Casimir inequalities for the spin-(½, 3/2, ½) Heisenberg ladder with decorated rungs

Each cell n ∈ ℤ has spins aₙ, bₙ and cₙ of lengths ½, 3/2 and ½ (ħ = 1), and

H = Σₙ [aₙ·aₙ₊₁ + cₙ·cₙ₊₁ + aₙ·bₙ + bₙ·cₙ].

Bound the ground-state energy per cell, e, in exact rationals by adding angular momenta.

Bounds and percentage ranges are rounded outwards (lower ends down, upper ends up), but a fraction's decimal after ≈ is rounded to the nearest. The gap and percentages come from the printed bounds.

Averaged over n, let x = ⟨aₙ·aₙ₊₁ + cₙ·cₙ₊₁⟩/2 and y = ⟨aₙ·bₙ + bₙ·cₙ⟩/2, so that e = 2x + 2y. A block here is two groups of spins, with one coupling inside each and one between them. The pairs in a group of total length A add up to [A(A + 1) − Σs(s + 1)]/2, and groups of lengths A ≥ B have a scalar product in [−B(A + 1), AB]. A block's lowest level, averaged over its images under the lattice's symmetries, is a linear inequality on the means, and a linear program combines these.

Single bonds give x ≥ −3/4 and y ≥ −5/4, so e ≥ −3/2 − 5/2 = −4.

Blocks of three spins:
- a₁·(b₁ + a₂) ≥ −½×(2 + 1), so x + y ≥ −3/2 (the last optimum had −2).
Then e = 2(x + y) ≥ −3. An optimal point is x = −1/2, y = −1. Such blocks of four, five or six gain nothing in x and y alone.

All two-group blocks of up to six among seven consecutive spins (ordered a₁, b₁, c₁, a₂, …), with 10 unknowns, stay at −3.

From above, take products of blocks in which two groups at full length are coupled to their least total spin. The projection theorem gives the moments, and a bond between blocks has their product. Periods of 1, 2 and 3 cells were searched.
- Single spins, repeated every two cells: point a₁, c₁, b₂ up and b₁, a₂, c₂ down. Then x = −1/4 and y = −3/4, so e ≤ −2.
- Pairs, repeated every two cells: couple b₁ with c₁ to total spin 1, pointing down, so that ⟨b₁·c₁⟩ = −5/4, ⟨bᶻ₁⟩ = −5/4 and ⟨cᶻ₁⟩ = 1/4; likewise b₂ with c₂, pointing up; point a₁ up and a₂ down. Then x = (−2×1/4 − 2×1/16)/4 = −5/32 and y = (−2×5/8 − 2×5/4)/4 = −15/16, so e ≤ −35/16 = −2.1875.
- Up to five spins, repeated every two cells: couple b₁ with a₁ + c₁ (spin 1) to total spin ½, pointing up, so that, for example, ⟨a₁·b₁⟩ = −5/4, ⟨bᶻ₁⟩ = 5/6 and ⟨aᶻ₁⟩ = −1/6; likewise b₂ with a₂ + c₂, pointing down. Then x = −1/36 and y = −5/4, so e ≤ −23/9 ≈ −2.5556.

Numerically, locally translation-invariant density matrices on 9 spins certify e ≥ −2.798 (2 s for the best cluster tried), and a matrix-product state of bond dimension 32 certifies e ≤ −2.766 (1 s). The gap between the rational bounds −3 and −23/9 is 0.444, about 16% of |e| ≈ 2.766. By the numerical bounds, the rational lower bound's own error is 45 to 53% of that gap.

The matrix-product state has x = −0.215 and y = −1.169 (uncertified).

With coupling J on the y bonds, e = 2x + 2Jy. Other blocks then matter too:
- a₂·(a₁ + a₃) ≥ −½×(1 + 1), so x ≥ −1/2.
- a₂·(a₁ + b₂ + a₃) ≥ −½×(5/2 + 1), so 2x + y ≥ −7/4.

J | optimal x, y | e ≥
0 to 1/2 | −1/2, −3/4 | −1 − (3/2)J
1/2 to 4 | −1/4, −5/4 | −1/2 − (5/2)J